Certified bond orders and charges of a 10-site piece of the triangular lattice in the Hubbard model

The sites, with one orbital each, lie on a triangular grid:

 1   2   3
   4   5   6   7
             8   9  10

The 15 nearest-neighbour bonds are 1–2–3, 4–5–…–10, 1–4, 2–4, 2–5, 3–5, 3–6, 6–8 and 7–9. The Hamiltonian is H = −t Σ hᵢⱼ + U Σ nᵢ↑nᵢ↓, where hᵢⱼ = Σσ (c†ᵢσ cⱼσ + h.c.) hops along a bond. Here t = 1 and U = 1, so energies are in units of t.

Consider the lowest state of this finite lattice model with eight electrons and total spin S = Sᶻ = 0, or the equal mixture if there are several. We bound its expectation values of 12 local operators X, such as h₉,₁₀, n₁₀, n₂↑n₂↓ and S₉·S₁₀. A bond's order is ⟨hᵢⱼ⟩/2.

Bounds are rounded outwards (lower ones down, upper ones up). Ratios and percentages come from the printed numbers.

The one-electron levels are −3.330, −2.514, −1.168, −0.410, 0.458, 0.756, 1, 1.477, 1.607 and 2.124, so eight free electrons close a shell below a gap of 0.868. Site by site, the frontier orbitals are (0.32, −0.05, −0.32, 0.18, −0.20, 0.11, 0.28, 0.28, −0.28, −0.68) at −0.410 and (0.38, 0.34, 0.47, −0.52, −0.49, −0.07, 0.03, 0.03, 0.03, −0.07) at 0.458. A Lanczos vector of spin 0 over 44,100 determinants shows that the lowest singlet has ⟨H⟩ ≤ −13.3216, against −13.1819 for the best determinant found, a correlation energy of 0.1397. So that singlet's ⟨X⟩ lies between the least and greatest values over all moments that obey its ceiling on ⟨H⟩, make ⟨A†B⟩ a positive semidefinite matrix, and have ⟨A†Z⟩ = 0 for Z = Σnᵢ − 8 and the total Sᶻ and S⁺. They are also invariant under spin rotations and the symmetry (7↔8). A and B run over 1, cᵢσ, nᵢ, nᵢ↑nᵢ↓, cᵢ↑cᵢ↓ and the spins Sᵢ and the families below, together with adjoints, spin-rotated images and i ↔ j.

level | added | moments | ⟨H⟩ ≥ | room under the ceiling | room/correlation energy | seconds for all X
1 | nᵢ↓cᵢ↑ on the 10 sites | 386 | −13.4424 | 0.1208 | 86% | 3.4
2 | Sᶻᵢcⱼ↑ + S⁻ᵢcⱼ↓ on the 15 bonds | 992 | −13.3534 | 0.0318 | 23% | 20
3 | Sᶻᵢcₖ↑ + S⁻ᵢcₖ↓ on the 12 pairs i, k two bonds apart | 1726 | −13.3398 | 0.0182 | 13% | 81
4 | stationarity conditions, ⟨[H, A†B]⟩ = 0, true of any eigenstate, for A and B of the form cᵢ↑ or nᵢ↓cᵢ↑ | 1833 | −13.3395 | 0.0179 | 13% | 100

Each end of each interval on ⟨X⟩ has its own verified certificate.

X | free electrons | level 1 | level 2 | level 3 | level 4 | symmetry-averaged trial state
h₁₂ | 0.941 | [0.53, 1.31] | [0.71, 1.10] | [0.765, 1.056] | [0.870, 0.955] | 0.916
h₁₄ | 1.442 | [0.96, 1.67] | [1.24, 1.57] | [1.299, 1.531] | [1.361, 1.458] | 1.428
h₂₃ | 0.566 | [0.20, 1.00] | [0.37, 0.79] | [0.425, 0.729] | [0.533, 0.624] | 0.573
h₄₅ | 0.375 | [0.03, 0.84] | [0.18, 0.57] | [0.222, 0.511] | [0.332, 0.413] | 0.359
h₉,₁₀ | 1.673 | [1.21, 1.85] | [1.50, 1.79] | [1.552, 1.762] | [1.599, 1.713] | 1.678
h₉,₁₀ − h₄₅ | 1.298 | [0.56, 1.67] | [1.03, 1.53] | [1.113, 1.478] | [1.215, 1.361] | 1.319
n₂ | 0.624 | [0.44, 0.91] | [0.53, 0.76] | [0.555, 0.728] | [0.624, 0.662] | 0.637
n₁₀ | 1.243 | [0.76, 1.40] | [0.96, 1.29] | [1.010, 1.254] | [1.092, 1.162] | 1.136
n₂↑n₂↓ | 0.097 | [0.019, 0.200] | [0.048, 0.134] | [0.057, 0.121] | [0.069, 0.107] | 0.087
n₁₀↑n₁₀↓ | 0.386 | [0.02, 0.45] | [0.15, 0.38] | [0.184, 0.350] | [0.217, 0.308] | 0.271
S₄·S₅ | −0.013 | [−0.52, 0.52] | [−0.090, 0.032] | [−0.056, 0.017] | [−0.054, 0.016] | −0.013
S₉·S₁₀ | −0.262 | [−0.59, 0.59] | [−0.412, −0.264] | [−0.394, −0.281] | [−0.371, −0.293] | −0.339

Level 1 proves that ⟨h₉,₁₀⟩ > ⟨h₄₅⟩. Level 2 proves that the interaction lowers ⟨S₉·S₁₀⟩. No level proves that the interaction lowers ⟨n₂↑n₂↓⟩, as in the trial state. Subtracting level 4's intervals of h₉,₁₀ and h₄₅ would give [1.186, 1.381], 1.34 times as wide as bounding the difference itself. Stationarity narrows the intervals by 4% for S₄·S₅ up to 78% for n₂.

A worse trial state raises the ceiling. At level 3 the interval for h₄₅ then grows like this:

ceiling raised by | room | interval | width/√room
0 | 0.0182 | [0.222, 0.511] | 2.1
0.02 | 0.0382 | [0.156, 0.575] | 2.1
0.05 | 0.0682 | [0.084, 0.644] | 2.1
0.3 | 0.3182 | [−0.254, 0.961] | 2.2

From the first row to the third, the width goes as the room to the power 0.50, near the ½ expected if the least energy at fixed ⟨X⟩ is quadratic in ⟨X⟩.